Young-diagram inequalities for an SU(3) strip with four sites, one square and two pentagons per cell

For each n ∈ ℤ, the sites aₙ, bₙ, cₙ and dₙ have three states (colours), P swaps two sites, and

H = Σₙ [P(aₙ, bₙ) + P(aₙ, cₙ) + P(aₙ, dₙ) + P(cₙ, aₙ₊₁) + P(dₙ, aₙ₊₁) + P(bₙ, bₙ₊₁)].

Bound the ground-state energy per cell, e, in exact rationals.

Bounds and percentage ranges are rounded outwards (lower ends down, upper ends up), but values after ≈ are rounded to the nearest. The gap and percentages come from the printed bounds.

Averaged over n, let x = ⟨P(aₙ, bₙ)⟩, y = ⟨P(aₙ, cₙ) + P(aₙ, dₙ) + P(cₙ, aₙ₊₁) + P(dₙ, aₙ₊₁)⟩/4 and z = ⟨P(bₙ, bₙ₊₁)⟩, so that e = x + 4y + z. A block here is two groups of sites, with one coupling inside each and one between them. The sum P(A) of all swaps in a group equals Σ(column − row) over the boxes of its Young diagram, which has at most three rows and is written by row lengths. The swaps across are P(A; B) = P(A ∪ B) − P(A) − P(B), and α⊗β → γ gives the diagrams of A, B and A ∪ B. A block's lowest level, averaged over its images under the lattice's symmetries, is a linear inequality on the means, and a linear program combines these.

Single bonds give x ≥ −1, y ≥ −1 and z ≥ −1, so e ≥ −1 − 4 − 1 = −6. Such blocks of three gain nothing in x, y and z alone.

Blocks of four sites:
- P(b₁, a₂, b₃; b₂) is least for [21]⊗[1] → [211], at −2 − 0 = −2, so x + 2z ≥ −2 (the last optimum had −3).
- P(a₁, a₂; c₁, d₁) is least for [11]⊗[2] → [211], at −2 + 1 − 1 = −2, tied with [2]⊗[11] → [211] and [2]⊗[2] → [22], so y ≥ −1/2 (was −1).
Then e = (1/2)x + (1/2)(x + 2z) + 4y ≥ −1/2 − 1 − 2 = −7/2 = −3.5. An optimal point is x = −1, y = −1/2, z = −1/2.

Blocks of five sites:
- P(c₁, d₁, b₂, c₂; a₂) is least for [22]⊗[1] → [221], at −2 − 0 = −2, tied with [31]⊗[1] → [311], so x + 3y ≥ −2 (was −5/2).
Then e = (1/2)(x + 3y) + (1/2)(x + 2z) + (5/2)y ≥ −1 − 1 − 5/4 = −13/4 = −3.25. An optimal point is x = −1/2, y = −1/2, z = −3/4.

Blocks of six sites:
- P(c₁, d₁, b₂, c₂, d₂; a₂) is least for [32]⊗[1] → [321], at 0 − 2 = −2, tied with [41]⊗[1] → [411], so x + 4y ≥ −2 (was −5/2).
Then e = (1/2)(x + 4y) + (1/2)(x + 2z) + 2y ≥ −1 − 1 − 1 = −3. An optimal point is x = 0, y = −1/2, z = −1.

All two-group blocks of up to six among nine consecutive sites (ordered a₁, b₁, c₁, d₁, a₂, …), with 16 unknowns, stay at −3.

From above, take products of antisymmetrized blocks. A swap is −1 inside one, and between blocks its mean is the chance of equal colours. Periods of 1, 2 and 3 cells were searched.
- Single sites, repeated every two cells: give colour 1 to a₁, a₂, colour 2 to b₁, c₁, d₁, c₂, d₂ and colour 3 to b₂. Then x = 0, y = 0 and z = 0, so e ≤ 0.
- Pairs, repeated every two cells: antisymmetrize a₁b₁ in colours {1, 2} and d₁a₂ in colours {1, 2}; give colour 3 to c₁, b₂, c₂, d₂. Then x = (−1 + 0)/2 = −1/2, y = (−1 + 6×0 + 1/2)/8 = −1/16 and z = 0, so e ≤ −3/4 = −0.75.
- Up to three sites, repeated every three cells: antisymmetrize b₁b₂b₃ in a singlet, c₁d₁a₂ in a singlet, c₂d₂a₃ in a singlet and c₃d₃a₄ in a singlet. Then x = 1/3, y = (−6×1 + 6×1/3)/12 = −1/3 and z = (−2×1 + 1/3)/3 = −5/9, so e ≤ −14/9 ≈ −1.5556.

Numerically, weighted clusters of 9 sites certify e ≥ −2.851 (0.4 s for the best cluster tried), and a matrix-product state of bond dimension 32 certifies e ≤ −2.494 (4 s). The gap between the rational bounds −3 and −14/9 is 1.44, about 32% of the best upper bound's depth below the infinite-temperature energy of 2. By the numerical bounds, the rational lower bound's own error is 10 to 36% of that gap.

The matrix-product state has x = −0.035, y = −0.466 and z = −0.596 (uncertified).